Beyond T2 with three-electron density matrices: H₂SiPH with P–H3 at 2.4 Å, (8e, 7o)

The model geometry is planar Cs, with these bond lengths in Å: Si–P 2.07; Si–H1 1.49; Si–H2 1.49; P–H3 1.43. Angles: H1–Si–P 122°, H2–Si–P 127°, H3–P–Si 91°. Dihedral: H1–Si–P–H3 180°. From there P–H3 is set to 2.4 Å, the pieces moving rigidly. H is the Coulomb Hamiltonian of 8 electrons in the 7 natural orbitals of a ¹A′ CASSCF/cc-pVDZ solution, with 12 inner orbitals (10 a′, 2 a″) kept full. This finite model is defined by its integrals in double precision, and its lower bounds say nothing about the continuum.

Orbitals (Cs labels; main atomic weights):
1 (a′): σ(Si–P); P 3p 56%, P 3s 19%
2 (a′): σ(Si–H2); H2 1s 53%, Si 3p 33%
3 (a″): π(Si–P); P 3p 60%, Si 3p 39%
4 (a′): σ(P–H3); H3 1s 50%, P 3p 46%
5 (a′): σ*(P–H3); H3 1s 48%, P 3p 47%
6 (a″): π*(Si–P); Si 3p 58%, P 3p 40%
7 (a′): σ*(Si–H2); H2 1s 39%, Si 3s 27%, Si 3p 20%

The determinant Φ with occupations |2222000⟩ lies at −631.2497 hartree. E is H's lowest singlet eigenvalue, in millihartree (mEh) from there, and −E will be called the correlation energy. How much of the gap that the two-electron conditions leave do the four three-electron conditions close, and which of them matter?

Energy bounds are rounded outwards (lower ones down, upper ones up). The gaps and percentages that follow come from the printed numbers, except the last sentence's shares, which are rounded to add up to 100%.

⟨H⟩ is linear in the one- and two-electron density matrices (the moments), so its minimum under conditions that every state obeys is a lower bound, here certified in interval arithmetic. The minimizing moments are called the optimum. With annihilators a, occupations n = a†a and their total N, ⟨B†B⟩ ≥ 0 for any linear combination B of monomials aa (D), a†a† (Q) or a†a (G). For aaa (T1) or a†aa (T2), the three-electron terms cancel in ⟨B†B + BB†⟩ ≥ 0. The moments are spin-invariant, and obey the sum rules ⟨X(N − 8)⟩ = ⟨XS_z⟩ = 0 for X = 1 or a†a.

Full CI (260 ¹A′ functions) gives a state Ψ with the leading weights |2222000⟩ 0.817, |2220200⟩ 0.117, |2202020⟩ 0.037, |2022002⟩ 0.0081, |2200220⟩ 0.0058, |2211110⟩ 0.0051. Ψ proves E ≤ −97.5689 and is numerically exact, so a lower bound's gap to that is its own slack. With two-electron moments alone:
conditions | E ≥ | gap | gap over −E | seconds
DQG | −106.15 | 8.5811 | 8.8% | 0.3
DQG+T1 | −100.41 | 2.8411 | 2.9% | 0.6
DQG+T1+T2 | −97.777 | 0.2081 | 0.21% | 3.2

T1 and T2 each ask only that a sum of two squares be positive. With three-electron moments as further unknowns, each square can be held positive alone: ⟨B†B⟩ ≥ 0 for B of type aaa (D3) and a†a†a† (Q3), which add up to T1, and a†aa (E3) and a†a†a (F3), which add up to T2. The sum rules, now also with X = a†a†aa, tie the 56 electron triples to the 28 pairs. The unknowns grow from 365 to 3,903, and the new conditions are matrices of these sizes, by spatial symmetry.
operators | a′ | a″
D3, Q3, spin 1/2 | 60 | 52
D3, Q3, spin 3/2 | 15 | 20
E3, F3, spin 1/2 | 185 | 158
E3, F3, spin 3/2 | 75 | 72

Each line below adds some of them to DQG+T1+T2. An eigenvalue is the least value of a condition's mean square over B with coefficients of norm 1, and the last column has those below −10⁻⁵ of the conditions left out, at the optimum found. That optimum is uncertified. Its three-electron moments do not enter ⟨H⟩ and need not be unique, so one violated inequality can sometimes be mended at no cost, even where the whole condition cannot.
added | E ≥ | gap over −E | share of the DQG+T1+T2 gap closed | seconds | eigenvalues
D3 and Q3 | −97.773 | 0.21% | 1.9% | 61 | E3 −0.0042, F3 −0.0044
E3 | −97.6672 | 0.10% | 53% | 69 | D3 −0.00002, Q3 −0.00094, F3 −0.0013
F3 | −97.6152 | 0.047% | 78% | 64 | D3 −0.00044, Q3 −0.00002, E3 −0.00050
E3 and F3 | −97.5875 | 0.019% | 91% | 71 | Q3 −0.00002
all four | −97.5848 | 0.016% | 92% | 79 | –

With D3 and Q3, the optimum violates F3, for example on orbitals 2 [σ(Si–H2)], 3 [π(Si–P)], 4 [σ(P–H3)], 5 [σ*(P–H3)], 6 [π*(Si–P)] and 7 [σ*(Si–H2)]. Take B₁ = a†₅↑a†₆↑a₄↑, B₂ = a†₄↓a†₆↑a₅↓ and B₃ = a†₂↑a†₃↑a₇↑.
rounded mean of | Ψ | optimum
B₁†B₁ = n₄↑(1−n₅↑)(1−n₆↑) = n₄↑ − n₄↑n₅↑ − n₄↑n₆↑ + n₄↑n₅↑n₆↑ | 0.8271 | 0.8263
B₂†B₂ = (1−n₄↓)n₅↓(1−n₆↑) | 0.1190 | 0.1189
B₃†B₃ = (1−n₂↑)(1−n₃↑)n₇↑ | 0.0006 | 0.0008
B₁†B₂ = (1−n₆↑)a†₄↑a†₄↓a₅↓a₅↑ | −0.3131 | −0.3132
B₁†B₃ = a†₄↑a₆↑a₅↑a†₂↑a†₃↑a₇↑ = a†₂↑a†₃↑a†₄↑a₇↑a₆↑a₅↑ | −0.0001 | −0.0016
B₂†B₃ = a†₅↓a₆↑a₄↓a†₂↑a†₃↑a₇↑ = a†₂↑a†₃↑a†₅↓a₇↑a₆↑a₄↓ | 0.0000 | −0.0010
For B = 2B₁ + 5B₂ + 4B₃, the last column gives ⟨B†B⟩ = 4×0.8263 + 25×0.1189 + 16×0.0008 − 20×0.3132 − 16×0.0016 − 40×0.0010 = −0.0391, against 0.0294 in Ψ. T2 lets this pass, because the optimum's ⟨BB†⟩ is about 16, which makes up for it. Imposing this 3×3 block alone gains next to nothing.

With E3, the optimum violates F3, for example on orbitals 1 [σ(Si–P)], 2 [σ(Si–H2)], 3 [π(Si–P)], 4 [σ(P–H3)] and 6 [π*(Si–P)]. Take B₁ = a†₆↑a†₆↓a₂↓, B₂ = a†₃↑a†₃↓a₂↓ and B₃ = a†₁↑a†₂↑a₄↑.
rounded mean of | Ψ | optimum
B₁†B₁ = n₂↓(1−n₆↑)(1−n₆↓) = n₂↓ − n₂↓n₆↑ − n₂↓n₆↓ + n₂↓n₆↑n₆↓ | 0.93472 | 0.93442
B₂†B₂ = n₂↓(1−n₃↑)(1−n₃↓) | 0.04277 | 0.04281
B₃†B₃ = (1−n₁↑)(1−n₂↑)n₄↑ | 0.00005 | 0.00006
B₁†B₂ = n₂↓a†₃↑a†₃↓a₆↓a₆↑ | −0.19929 | −0.19944
B₁†B₃ = a†₂↓a₆↓a₆↑a†₁↑a†₂↑a₄↑ = a†₁↑a†₂↑a†₂↓a₆↓a₆↑a₄↑ | −0.00004 | −0.00042
B₂†B₃ = a†₂↓a₃↓a₃↑a†₁↑a†₂↑a₄↑ = a†₁↑a†₂↑a†₂↓a₄↑a₃↓a₃↑ | 0.00001 | 0.00068
For B = B₁ + 5B₂ − 6B₃, the last column gives ⟨B†B⟩ = 0.93442 + 25×0.04281 + 36×0.00006 − 10×0.19944 + 12×0.00042 − 60×0.00068 = −0.02333, against 0.01275 in Ψ. T2 lets this pass, because the optimum's ⟨BB†⟩ is about 4.8, which makes up for it. Imposing this 3×3 block alone gains next to nothing.

The optima can be compared with Ψ. In this selection, n with no arrow counts both spins.
rounded mean of | Ψ | all four | DQG+T1+T2 | DQG
n₁ | 1.991 | 1.991 | 1.991 | 1.980
n₂ | 1.977 | 1.977 | 1.977 | 1.972
n₃ | 1.904 | 1.904 | 1.903 | 1.891
n₄ | 1.743 | 1.743 | 1.743 | 1.742
n₅ | 0.258 | 0.258 | 0.258 | 0.272
n₆ | 0.101 | 0.101 | 0.102 | 0.115
n₇ | 0.026 | 0.026 | 0.026 | 0.029
a†₅↑a†₅↓a₄↓a₄↑ | −0.329 | −0.329 | −0.329 | −0.328
a†₆↑a†₆↓a₃↓a₃↑ | −0.202 | −0.202 | −0.202 | −0.202
a†₇↑a†₇↓a₂↓a₂↑ | −0.098 | −0.098 | −0.099 | −0.111

So −97.5848 ≤ E ≤ −97.5689. The three-electron conditions divide the gap by about 0.2081/0.0159 = 13, for 25 times the run time. What is left is the sum of the certificate's squares in Ψ. In the one found, before rounding, F3 holds 52%, E3 holds 36%, Q3 holds 8% and D3 holds 4%.